Bound states of a waveguide junction with three leads

· · ↑ · · ·
· · A B C ·
· · · D · ·
· E F G H I
J K · L · ↓
↓ · · · · ·

The lettered columns are 3, 4, 3, 4, 3 and 4 wide, and the rows, from the top, 4, 4, 3 and 5 high. Each arrow continues its row or column to infinity. With hard walls, bound the eigenvalues λₙ of −∇² below the continuum.

Bounds are rounded outwards (lower ones down, upper ones up). Gaps and binding energies come from the printed numbers.

The leads are 3 and 4 wide, so the continuum's edge is π²/16 = 0.6168503. Hersch's method gives each shared border its own number p, and adds p∫ψ² over that border to the energy on one side and −p∫ψ² on the other, which changes nothing in total. Each piece then separates into intervals with these Robin coefficients at their ends (∞ at walls), and λ₁ is at least the lowest piece's level. The table gives each interval's two coefficients and its ground state, with rounded constants and coordinates measured within the piece, and adds up the exact levels, each rounded down.

piece | x ends: ground state | y ends: ground state | level ≥
A | (∞, −0.3): sin(0.181x) | (∞, 0.82): sin(0.623y) | 0.032 + 0.388 = 0.420
B | (0.3, 0.51): cos(0.392x − 0.65) | (0.27, ∞): sin(0.514(4−y)) | 0.153 + 0.263 = 0.416
C | (−0.51, ∞): sinh(0.443(3−x)) | (∞, ∞): sin(πy/4) | −0.197 + 0.616 = 0.419
D | (∞, ∞): sin(πx/4) | (−0.36, −0.27): cosh(0.449(4−y) − 0.69) | 0.616 − 0.202 = 0.414
E | (∞, 0.79): sin(0.619x) | (−0.3, ∞): sin(0.181(3−y)) | 0.383 + 0.032 = 0.415
F | (−0.79, −0.35): cosh(0.819(3−x) − 0.46) | (∞, ∞): sin(πy/3) | −0.672 + 1.096 = 0.424
G | (0.35, 0.82): sin(0.438(4−x) + 0.49) | (0.46, 0.36): cos(0.474y − 0.77) | 0.192 + 0.224 = 0.416
H | (−0.82, 0.36): cosh(0.825(3−x) + 0.47) | (∞, ∞): sin(πy/3) | −0.680 + 1.096 = 0.416
I | (−0.36, ∞): sinh(0.300(4−x)) | (0.45, ∞): sin(0.712(3−y)) | −0.091 + 0.506 = 0.415
J | (∞, −0.17): sin(0.385x) | (0.82, ∞): sin(0.516(5−y)) | 0.148 + 0.266 = 0.414
K | (0.17, ∞): sin(0.478(4−x)) | (∞, 0.3): sin(0.435y) | 0.228 + 0.189 = 0.417
L | (∞, ∞): sin(πx/4) | (∞, −0.46): sinh(0.450y) | 0.616 − 0.203 = 0.413

The leads at A and J, with p = −0.82, have π²/9 − 0.82² ≥ 0.424 and the lead at I, with p = −0.45, has π²/16 − 0.45² ≥ 0.414. So λ₁ ≥ 0.413.

Cutting off a lead 1.5 widths down with a Robin wall of coefficient κ leaves a tail that costs at least its threshold minus κ². So λₙ is at least the smaller of that and the cut region's n-th level, which finite elements bound by Lehmann–Goerisch. The same functions, with tails that decay at the rate κ, give upper bounds. Binding is the edge minus the upper bound.

n | widest lead's κ | lower | upper | binding/edge | gap/binding
1 | 0.3679 | 0.481424 | 0.481456 | 21.9% | 0.024%
2 | 0.3598 | 0.487254 | 0.487303 | 21.0% | 0.038%
3 | 0.2802 | 0.538245 | 0.538263 | 12.7% | 0.023%

Neumann cuts at the arrows' tails (Robin ones in narrower leads) leave level 4 at or above 0.7002, so exactly three levels lie below the edge. The maps give the trial probabilities in percent (uncertified), with the sign of ψ, or ± where both signs matter.

n = 1, with 1% in the leads:
 ·  · <1  2 <1  ·
 ·  ·  ·  1  ·  ·
 ·  8  1  2 <1 <1
25 60  · <1  ·  ·

n = 2, with under 1% in the leads:
  ·   ·  +5 +36  +3   ·
  ·   ·   · +22   ·   ·
  ·  <1  +1 +22  +1  <1
 −2  −3   ·  +5   ·   ·

n = 3, with under 1% in the leads:
  ·   ·  −6 −30  −3   ·
  ·   ·   ·  ±7   ·   ·
  ·  <1  +2 +38  +2  <1
 <1  <1   · +12   ·   ·